Temple's bound by hand for the lowest S level of charges −2, −1, +5 with masses 2, 1, 8

Particles 1, 2 and 3 have charges −2, −1, +5 and masses 2, 1, 8, and move in continuous space. With ħ = 1,
H = p₁²/4 + p₂²/2 + p₃²/16 − 10/r₁ − 5/r₂ + 2/r₁₂,
where r₁ and r₂ are measured from particle 3 and p₃ = −p₁ − p₂.
The S sector has L = 0 and even parity. Its continuum starts at E∞ = −80, the 1s energy of the pair (1, 3), whose reduced mass is 1.6. Enclose its lowest level E₁ with a single exponential, relative to the binding energy B = E∞ − E₁.

Bounds are rounded outwards (lower ones down, upper ones up). Gaps and the final percentages come from the printed numbers.

Removing the recoil. Particle 3's kinetic energy and a share of particle 1's attraction form a hydrogenic problem, so p₃²/16 − 2/r₁ ≥ −8 × 2²/2. That leaves an atom with a fixed centre:
H ≥ H′ = p₁²/4 + p₂²/2 − 8/r₁ − 5/r₂ + 2/r₁₂ − 16

The next level. Removing the positive term 2/r₁₂ lowers the first levels to −92.5 (1s1s), −83.125 (1s2s) and −81.388… (1s3s). On 1s1s and 1s2s, r₁₂ has the matrix D ≈ [0.3180, −0.1082; −0.1082, 1.205], and by Cauchy–Schwarz 1/r₁₂ is at least the operator that is D⁻¹ on them and 0 elsewhere (Bazley's projection). Adding 2D⁻¹ to their energies gives [−86.012, 0.583; 0.583, −81.413], with eigenvalues −86.085 and −81.340. 1s3s and the higher states stay put, so, rounding down, E₂ ≥ −81.39. With no level in between, (H − E₁)(H + 81.39) ≥ 0, which is Temple's E₁ ≥ ⟨H⟩ − σ²/(−81.39 − ⟨H⟩) for a state with ⟨H⟩ < −81.39 and variance σ².

An uncorrelated function. Take φ = exp(−16r₁ − r₂), with θᵢ the angle at particle i:
Hφ/φ = −80.5625 − 3.875/r₂ + 2/r₁₂ − 2 cos θ₃.
Here ⟨1/r₂⟩ = 1, ⟨1/r₁₂⟩ = 4880/4913 and ⟨cos θ₃⟩ = 0, so ⟨H⟩ ≈ −80.56250 − 3.87500 + 1.98657 = −82.45093, which rounds up to −82.4509. Also ⟨1/r₁₂²⟩ ≈ 1.936, ⟨1/r₂²⟩ = 2, ⟨1/(r₂r₁₂)⟩ = 528/289, ⟨cos² θ₃⟩ = 1/3 and ⟨cos θ₃/r₁₂⟩ = 256/4913. The covariances of 1/r₂, 1/r₁₂ and cos θ₃ are
[1.00, 0.834, 0; 0.834, 0.949, 0.0521; 0, 0.0521, 0.333].
Weighted by the coefficients in Hφ/φ, the diagonal gives 15.02 + 3.80 + 1.33 and the cross terms −13.34, so σ² ≈ 6.81. Subtracting 6.81/1.0609 gives −88.87 ≤ E₁ ≤ −82.4509.

A correlated function. Take φ = exp(−16r₁ − 0.8r₂ − 0.15r₁₂):
Hφ/φ ≈ −80.3769 − 4.1/r₂ + 2.225/r₁₂ − 1.2 cos θ₁ − 0.12 cos θ₂ − 1.6 cos θ₃.
Here ⟨1/r₂⟩ ≈ 0.9491, ⟨1/r₁₂⟩ ≈ 0.9451, ⟨cos θ₁⟩ ≈ 0.04969, ⟨cos θ₂⟩ ≈ 0.9939 and ⟨cos θ₃⟩ = 6371/683747, so ⟨H⟩ ≈ −80.3769 − 3.8913 + 2.1028 − 0.0596 − 0.1193 − 0.0149 = −82.3592, which rounds up to −82.359. The covariances of 1/r₂, 1/r₁₂, cos θ₁, cos θ₂ and cos θ₃ are
[0.8956, 0.7592, 0.04745, −0.01707, −1.600e-4; 0.7592, 0.8666, −8.325e-4, −0.01665, 0.04745; 0.04745, −8.325e-4, 0.3329, −0.001041, −0.3299; −0.01707, −0.01665, −0.001041, 0.001076, −0.001067; −1.600e-4, 0.04745, −0.3299, −0.001067, 0.3334].
Weighted by the coefficients in Hφ/φ, the diagonal gives 15.06 + 4.29 + 0.48 + 0.00002 + 0.85 and the cross terms −15.00, so σ² ≈ 5.68. Subtracting 5.68/0.969 gives −88.23 ≤ E₁ ≤ −82.359.

For scale, a separate calculation with 91 Hylleraas terms gives −84.3004 ≤ E₁ ≤ −84.2988, whose upper end gives B ≈ 4.30. These are several choices of exp(−αr₁ − βr₂ + γr₁₂), some tuned on a coarse grid:
choice | α, β, γ | E₁ ≤ | σ² | E₁ ≥ | gap/B
hydrogenic | 16, 40/9, 0 | −82.97 | 59.4 | −120.6 | 8.8
tuned for ⟨H⟩ at γ = 0 | 16, 2.8, 0 | −84.219 | 20.0 | −91.29 | 1.6
tuned for Temple at γ = 0 | 16, 1, 0 | −82.4509 | 6.81 | −88.87 | 1.5
tuned for ⟨H⟩ | 16, 2.6, −0.25 | −84.24 | 21.63 | −91.83 | 1.8
tuned for Temple | 16, 0.8, −0.15 | −82.359 | 5.68 | −88.23 | 1.4
exact cusps | 16, 40/9, 4/3 | −83.29 | 118.1 | −145.5 | 14

One more term, ψ = (1 + t f) exp(−16r₁ − 0.8r₂ − 0.15r₁₂), with t chosen for the lower bound:
f | t | E₁ ≤ | σ² | E₁ ≥ | gap/B
r₁₂² | −0.01 | −82.42 | 5.93 | −88.18 | 1.3
The table leaves out f = r₁₂, r₁r₂ cos θ₃, (r₁ − r₂)², r₁r₂, r₁, r₂, r₂² and (r₁₂ − r₂), each of which removes under 3% of the lower bound's error. For f = r₁₂², in Lehmann's form, E₁ ≥ −81.39 + ‖(H + 81.39)ψ‖²/⟨ψ|H + 81.39|ψ⟩ ≈ −81.39 − (6.623 + 10.85t + 335.9t²)/(0.9690 + 0.2115t − 17.90t²), which at t = −0.01 is at least −88.18.

Measured from −84.2988, that function's upper bound is 44% of B higher and its lower bound 90% lower, against 190% without repulsion. Bazley's small matrix itself gives E₁ ≥ −86.09, which is 42% lower, and so beats every Temple bound from these one- and two-term functions.